Order of two Bloch levels at X in a face-centred cubic lattice with space group F432

A particle in the infinite continuum has H = −∇² + V, with

V = −4 C₁ − C₂ − 0.5 C₃
C₁ = cos x cos y cos z
C₂ = cos 2x + cos 2y + cos 2z
C₃ = sin 5x sin 3y sin z − sin 5x sin y sin 3z + cyclic

Lengths are in units of a/2π and energies of (2πħ/a)²/2m, for a cube of side a. Reciprocal vectors G = (h, j, l) have integer entries that are all even or all odd, and |G|² = h² + j² + l².

At Bloch vector k = (1, 0, 0), sector A is even under (x, y, z) → (−x, −y, z) and (−x, z, y). Sector B is odd under (−x, −y, z) and (−x, −z, −y). Bound their lowest levels, E_A and E_B, and Δ = E_B − E_A. “+ cyclic” adds the two images, under x → y → z → x, of all the terms before it in its sum.

Bounds are rounded outwards (lower ones down, upper ones up), and each term in a sum's upper bound is rounded up. Percentages and bounds on Δ come from the printed numbers.

Term by term V ≥ −(4×1 + 1×3 + 0.5×6) = −10, and subdividing the cell proves V ≥ v = −7.01.

Sector A has symmetrized waves of kinetic energy 1, 2, 5, …, of which ten are needed.

function | kinetic energy t | mean square
f₁ = cos x | 1 | 1/2
f₂ = cos y cos z | 2 | 1/4
f₃ = cos x cos 2y + cos x cos 2z | 5 | 1/2
f₄ = cos 2x cos y cos z | 6 | 1/8
f₅ = cos 3x | 9 | 1/2
f₆ = sin 4x sin 3y sin z − sin 4x sin y sin 3z | 26 | 1/4
f₇ = sin 2x sin 5y sin z − sin 2x sin y sin 5z | 30 | 1/4
f₈ = sin 2x sin 5y sin 3z − sin 2x sin 3y sin 5z | 38 | 1/4
f₉ = sin 4x sin 5y sin z − sin 4x sin y sin 5z | 42 | 1/4
f₁₀ = sin 6x sin 3y sin z − sin 6x sin y sin 3z | 46 | 1/4

C₁f₁ = (1/2) f₂ + (1/2) f₄
C₂f₁ = (1/2) f₁ + f₃ + (1/2) f₅
C₃f₁ = (1/2) f₆ − (1/2) f₇ + (1/2) f₈ − (1/2) f₉ + (1/2) f₁₀
Vf₁ = −0.5 f₁ − 2 f₂ − f₃ − 2 f₄ − 0.5 f₅ − 0.25 f₆ + 0.25 f₇ − 0.25 f₈ + 0.25 f₉ − 0.25 f₁₀

So f₁ has energy θ = 1 − 0.5 = 0.5, and squared couplings (after normalization) w₂ = 2²/2 = 2, w₃ = 1² = 1, w₄ = 2²/4 = 1, w₅ = 0.5² = 0.25, w₆ = 0.25²/2 = 0.03125, w₇ = 0.25²/2 = 0.03125, w₈ = 0.25²/2 = 0.03125, w₉ = 0.25²/2 = 0.03125 and w₁₀ = 0.25²/2 = 0.03125. W = V − v is nonnegative with mean 6.51 in f₁, so Cauchy–Schwarz gives W ≥ |Wf₁⟩⟨Wf₁|/⟨f₁, Wf₁⟩ (Aronszajn). This rank-one term lifts the lowest level of −∇² + v from −6.01 to at least E, for any E between that and the next level, −5.01, at which Σ w/(t + v − E) ≤ 6.51²/(E + 6.01) − 6.51. At E = −5.07 the left side is 2/0.06 + 1/3.06 + 1/4.06 + 0.25/7.06 + 0.03125/24.06 + 0.03125/28.06 + 0.03125/36.06 + 0.03125/40.06 + 0.03125/44.06 ≤ 33.334 + 0.327 + 0.247 + 0.036 + 0.002 + 0.002 + 0.001 + 0.001 + 0.001 = 33.951 and the right is at least 38.575, so E_A ≥ −5.07. V averages −1 in f₂, so f₁ + u f₂ has energy (0.5 − 2 u + 0.5 u²)/(1 + 0.5 u²), and u = 1.2 gives E_A ≤ −0.68.

Sector B starts at t = 1, 5, 6, …, of which ten are needed.

function | t | mean square
g₁ = sin x | 1 | 1/2
g₂ = sin x cos 2y + sin x cos 2z | 5 | 1/2
g₃ = sin 2x cos y cos z | 6 | 1/8
g₄ = sin 3x | 9 | 1/2
g₅ = cos 4x sin 3y sin z − cos 4x sin y sin 3z | 26 | 1/4
g₆ = cos 2x sin 5y sin z − cos 2x sin y sin 5z | 30 | 1/4
g₇ = sin 5y sin 3z − sin 3y sin 5z | 34 | 1/2
g₈ = cos 2x sin 5y sin 3z − cos 2x sin 3y sin 5z | 38 | 1/4
g₉ = cos 4x sin 5y sin z − cos 4x sin y sin 5z | 42 | 1/4
g₁₀ = cos 6x sin 3y sin z − cos 6x sin y sin 3z | 46 | 1/4

C₁g₁ = (1/2) g₃
C₂g₁ = −(1/2) g₁ + g₂ + (1/2) g₄
C₃g₁ = (1/2) g₅ − (1/2) g₆ + (1/2) g₇ − (1/2) g₈ + (1/2) g₉ − (1/2) g₁₀
Vg₁ = 0.5 g₁ − g₂ − 2 g₃ − 0.5 g₄ − 0.25 g₅ + 0.25 g₆ − 0.25 g₇ + 0.25 g₈ − 0.25 g₉ + 0.25 g₁₀

Here θ = 1 + 0.5 = 1.5, and w₂ = 1² = 1, w₃ = 2²/4 = 1, w₄ = 0.5² = 0.25, w₅ = 0.25²/2 = 0.03125, w₆ = 0.25²/2 = 0.03125, w₇ = 0.25² = 0.0625, w₈ = 0.25²/2 = 0.03125, w₉ = 0.25²/2 = 0.03125 and w₁₀ = 0.25²/2 = 0.03125. Now W has mean 7.51, and E = −2.18 lies between −6.01 and −2.01. The sum is 1/0.17 + 1/1.17 + 0.25/4.17 + 0.03125/21.17 + 0.03125/25.17 + 0.0625/29.17 + 0.03125/33.17 + 0.03125/37.17 + 0.03125/41.17 ≤ 5.883 + 0.855 + 0.060 + 0.002 + 0.002 + 0.003 + 0.001 + 0.001 + 0.001 = 6.808, against 7.51²/3.83 − 7.51 ≥ 7.215, so E_B ≥ −2.18. V averages 0.5 in g₂, so g₁ + u g₂ has energy (1.5 − 2 u + 5.5 u²)/(1 + u²), and u = 0.24 gives E_B ≤ 1.27.

So far −1.5 ≤ Δ ≤ 6.34, which leaves the order open. Now let P project on a sector's n functions of least kinetic energy, listed above or not. Ritz's upper bound ignores the rest. Schur's lower bound keeps the couplings to them, but lowers V to −7.01 among them. Aronszajn's lowers W = V + 7.01 ≥ 0 to WP(PWP)⁻¹PW, and also bounds the second level, which Temple's inequality needs.

sector | n | Ritz (upper) | Schur | Aronszajn | Temple | (upper − best lower)/splitting | time
A | 1 | 0.50 | −5.39 | −5.07 | no bound | 226% | 6 ms
A | 3 | −1.18 | −2.74 | −2.38 | −3.69 | 49% | 3 ms
A | 7 | −1.676 | −1.747 | −1.738 | −1.849 | 2.5% | 4 ms
A | 16 | −1.7195 | −1.7219 | −1.7218 | −1.7354 | 0.093% | 9 ms
A | 39 | −1.72092 | −1.72140 | −1.72140 | −1.72628 | 0.019% | 18 ms
A | 86 | −1.7213237 | −1.7213264 | −1.7213264 | −1.7213763 | 0.00011% | 51 ms
B | 1 | 1.50 | −2.35 | −2.18 | no bound | 149% | 6 ms
B | 3 | 0.91 | 0.29 | 0.41 | −0.46 | 20% | 6 ms
B | 7 | 0.787 | 0.720 | 0.727 | 0.609 | 2.4% | 5 ms
B | 17 | 0.7538 | 0.7471 | 0.7472 | 0.7047 | 0.27% | 8 ms
B | 39 | 0.74908 | 0.74852 | 0.74852 | 0.74254 | 0.023% | 19 ms
B | 88 | 0.7486136 | 0.7486122 | 0.7486122 | 0.7485839 | 5.7×10⁻⁵% | 49 ms

Hence 2.4699359 ≤ Δ ≤ 2.4699400, and A is lower. Among all the levels at this k (uncertified), E_A is band 1 and E_B is band 2.

First-order perturbation theory gives Δ = 1. Second order gives 0.5 − 2/1 − 1/4 − 1/5 − 0.25/8 − 0.03125/25 − 0.03125/29 − 0.03125/37 − 0.03125/41 − 0.03125/45 ≈ −1.986 for A, which is provably too low, by about 11% of |Δ|. For B it gives 1.5 − 1/4 − 1/5 − 0.25/8 − 0.03125/25 − 0.03125/29 − 0.0625/33 − 0.03125/37 − 0.03125/41 − 0.03125/45 ≈ 1.012, which is provably too high, by about 11% of |Δ|.

Against E_A ≈ −1.7213, at n = 7 the Ritz value, −1.6763, is 0.0450 too high and the Schur bound, −1.7469, is 0.0256 too low. The omitted part of the state has mean kinetic energy 15 and mean potential −2.4 (uncertified), where the bound assumes −7.01. Giving every omitted function the least of their kinetic energies, 13, makes the Schur bound −1.7625, which multiplies its error by 1.6. Using the floor −10 instead makes the Schur bound −1.7866, which multiplies its error by 2.6.